The total spin of the ground state of a Heisenberg magnet on a triangle with three tails

Site i has spin sᵢ and spin vector Sᵢ (ħ = 1). How large can the total spin of a ground state be, and how much does a larger spin cost?
  (a) H = S₁·S₂ + S₁·S₃ + S₁·S₄ + S₂·S₃ + S₂·S₅ + S₃·S₆, with all spins 1/2
  (b) H = S₁·S₂ + S₁·S₃ + 3S₁·S₄ + S₂·S₃ + 3S₂·S₅ + 3S₃·S₆, with all spins 3/2
  (c) H = S₁·S₂ + S₁·S₃ + 2S₁·S₄ + S₂·S₃ + 2S₂·S₅ + 2S₃·S₆, with all spins 1/2
  (d) H = S₁·S₂ + S₁·S₃ + 2S₁·S₄ + S₂·S₃ + 2S₂·S₅ + 2S₃·S₆, with all spins 1

Bounds are rounded outwards (lower ones down, upper ones up). Percentages come from the rounded numbers as printed.

(a) First take 5a − b − c, where a = (1,4)(2,5)(3,6), b = (1,5)(2,6)(3,4), c = (1,6)(2,4)(3,5) are products of singlets (↑↓ − ↓↑)/√2. Between two of them, Sᵢ·Sⱼ is −3/4 or 3/4 times the overlap if their bonds link i to j in an odd or even number of steps, and otherwise 0. So
  ⟨a|H|a⟩ = (3/4)(−1 − 1 − 1) = −9/4
  ⟨a|b⟩ = 1/4, ⟨a|H|b⟩ = (3/16)(1 + 1 − 1 + 1 − 1 − 1) = 0
  ⟨a|c⟩ = 1/4, ⟨a|H|c⟩ = (3/16)(1 + 1 − 1 + 1 − 1 − 1) = 0
  ⟨b|H|b⟩ = (3/4)(0) = 0
  ⟨b|c⟩ = 1/4, ⟨b|H|c⟩ = (3/16)(1 + 1 − 1 + 1 − 1 − 1) = 0
  ⟨c|H|c⟩ = (3/4)(0) = 0
and ⟨H⟩ = [25·(−9/4)]/[25 − 10·(1/4) − 10·(1/4) + 1 + 2·(1/4) + 1] = −5/2 = −2.5.

Over all pairs of a group with total spin S, Σ Sᵢ·Sⱼ = [S(S+1) − Σ sᵢ(sᵢ+1)]/2. Two groups of sites whose spins add up to p and q have, at total spin S, a scalar product of at least [S(S+1) − p(p+1) − q(q+1)]/2. When a block's field μ equals one of its allowed values of S, S(S+1)/2 − μS is least there. A multiplet of spin 1 or more has a member with Σᵢ Sᵢᶻ ≥ 1. On it, write H as the sum of the left sides in
  S₁·S₄ − (S₁ + S₄)ᶻ ≥ (2 − 2·(3/4))/2 − 1 = −3/4
  S₂·S₅ − (S₂ + S₅)ᶻ ≥ −3/4
  S₃·S₆ − (S₃ + S₆)ᶻ ≥ −3/4
  S₁·S₂ + S₁·S₃ + S₂·S₃ ≥ (3/4 − 3·(3/4))/2 = −3/4
  Σᵢ Sᵢᶻ ≥ 1
The shared terms add up: −1 + 1 = 0 for S₁ᶻ, S₄ᶻ, S₂ᶻ, S₅ᶻ, S₃ᶻ, S₆ᶻ. So its energy is at least −2.

Every ground state therefore has spin 0, and reaching spin 1 costs at least −2 + 5/2 = 1/2 = 0.5. Numerically (uncertified) the two energies are −2.500 and −1.764, so that is 68% of the true cost.

(b) First take the state with
  the singlets S₁·S₄ = S₂·S₅ = S₃·S₆ = −15/4
A bond between separate factors of the state gives ⟨Sᵢᶻ⟩⟨Sⱼᶻ⟩. This gives ⟨H⟩ = 3·(−15/4) + 3·(−15/4) + 3·(−15/4) = −135/4 = −33.75.

A multiplet of spin 2 or more has a member with Σᵢ Sᵢᶻ ≥ 2. On it, write H as the sum of the left sides in
  3[S₁·S₄ − (S₁ + S₄)ᶻ] ≥ 3[(2 − 2·(15/4))/2 − 1] = −45/4
  3[S₂·S₅ − (S₂ + S₅)ᶻ] ≥ −45/4
  3[S₃·S₆ − (S₃ + S₆)ᶻ] ≥ −45/4
  S₁·S₂ + S₁·S₃ + S₂·S₃ ≥ (3/4 − 3·(15/4))/2 = −21/4
  3Σᵢ Sᵢᶻ ≥ 6
Here −3 + 3 = 0 for S₁ᶻ, S₄ᶻ, S₂ᶻ, S₅ᶻ, S₃ᶻ, S₆ᶻ. So its energy is at least −33.

Every ground state therefore has spin at most 1, and reaching spin 2 costs at least −33 + 135/4 = 3/4 = 0.75. Numerically the two energies are −35.334 and −30.084, so that is 14% of the true cost.

(c) First take a + 5b, where a = (1,2)(3,6)(4,5), b = (1,4)(2,5)(3,6). Between two of them, Sᵢ·Sⱼ is −3/4 or 3/4 times the overlap if their bonds link i to j in an odd or even number of steps, and otherwise 0. So
  ⟨a|H|a⟩ = (3/4)(−1 − 2) = −9/4
  ⟨a|b⟩ = 1/2, ⟨a|H|b⟩ = (3/8)(−1 − 2 − 2 − 2) = −21/8
  ⟨b|H|b⟩ = (3/4)(−2 − 2 − 2) = −9/2
and ⟨H⟩ = [−9/4 + 10·(−21/8) + 25·(−9/2)]/[1 + 10·(1/2) + 25] = −141/31 ≤ −4.5483.

A multiplet of spin 1 or more has a member with Σᵢ Sᵢᶻ ≥ 1. On it, write H as the sum of the left sides in
  2[S₁·S₄ − (S₁ + S₄)ᶻ] ≥ 2[(2 − 2·(3/4))/2 − 1] = −3/2
  2[S₂·S₅ − (S₂ + S₅)ᶻ] ≥ −3/2
  2[S₃·S₆ − (S₃ + S₆)ᶻ] ≥ −3/2
  S₁·S₂ + S₁·S₃ + S₂·S₃ ≥ (3/4 − 3·(3/4))/2 = −3/4
  2Σᵢ Sᵢᶻ ≥ 2
Here −2 + 2 = 0 for S₁ᶻ, S₄ᶻ, S₂ᶻ, S₅ᶻ, S₃ᶻ, S₆ᶻ. So its energy is at least −13/4 = −3.25.

Every ground state therefore has spin 0, and reaching spin 1 costs at least −13/4 + 141/31 = 161/124 ≥ 1.2983. Numerically the two energies are −4.636 and −2.920, so that is 76% of the true cost.

(d) First take the state with
  the singlets S₁·S₄ = S₂·S₅ = S₃·S₆ = −2
This gives ⟨H⟩ = 2·(−2) + 2·(−2) + 2·(−2) = −12.

A multiplet of spin 2 or more has a member with Σᵢ Sᵢᶻ ≥ 2. On it, write H as the sum of the left sides in
  2[S₁·S₄ − (S₁ + S₄)ᶻ] ≥ 2[(2 − 2·2)/2 − 1] = −4
  2[S₂·S₅ − (S₂ + S₅)ᶻ] ≥ −4
  2[S₃·S₆ − (S₃ + S₆)ᶻ] ≥ −4
  S₁·S₂ + S₁·S₃ + S₂·S₃ ≥ (0 − 3·2)/2 = −3
  2Σᵢ Sᵢᶻ ≥ 4
Here −2 + 2 = 0 for S₁ᶻ, S₄ᶻ, S₂ᶻ, S₅ᶻ, S₃ᶻ, S₆ᶻ. So its energy is at least −11.

Every ground state therefore has spin at most 1, and reaching spin 2 costs at least −11 + 12 = 1. Numerically the two energies are −12.750 and −9.203, so that is 28% of the true cost.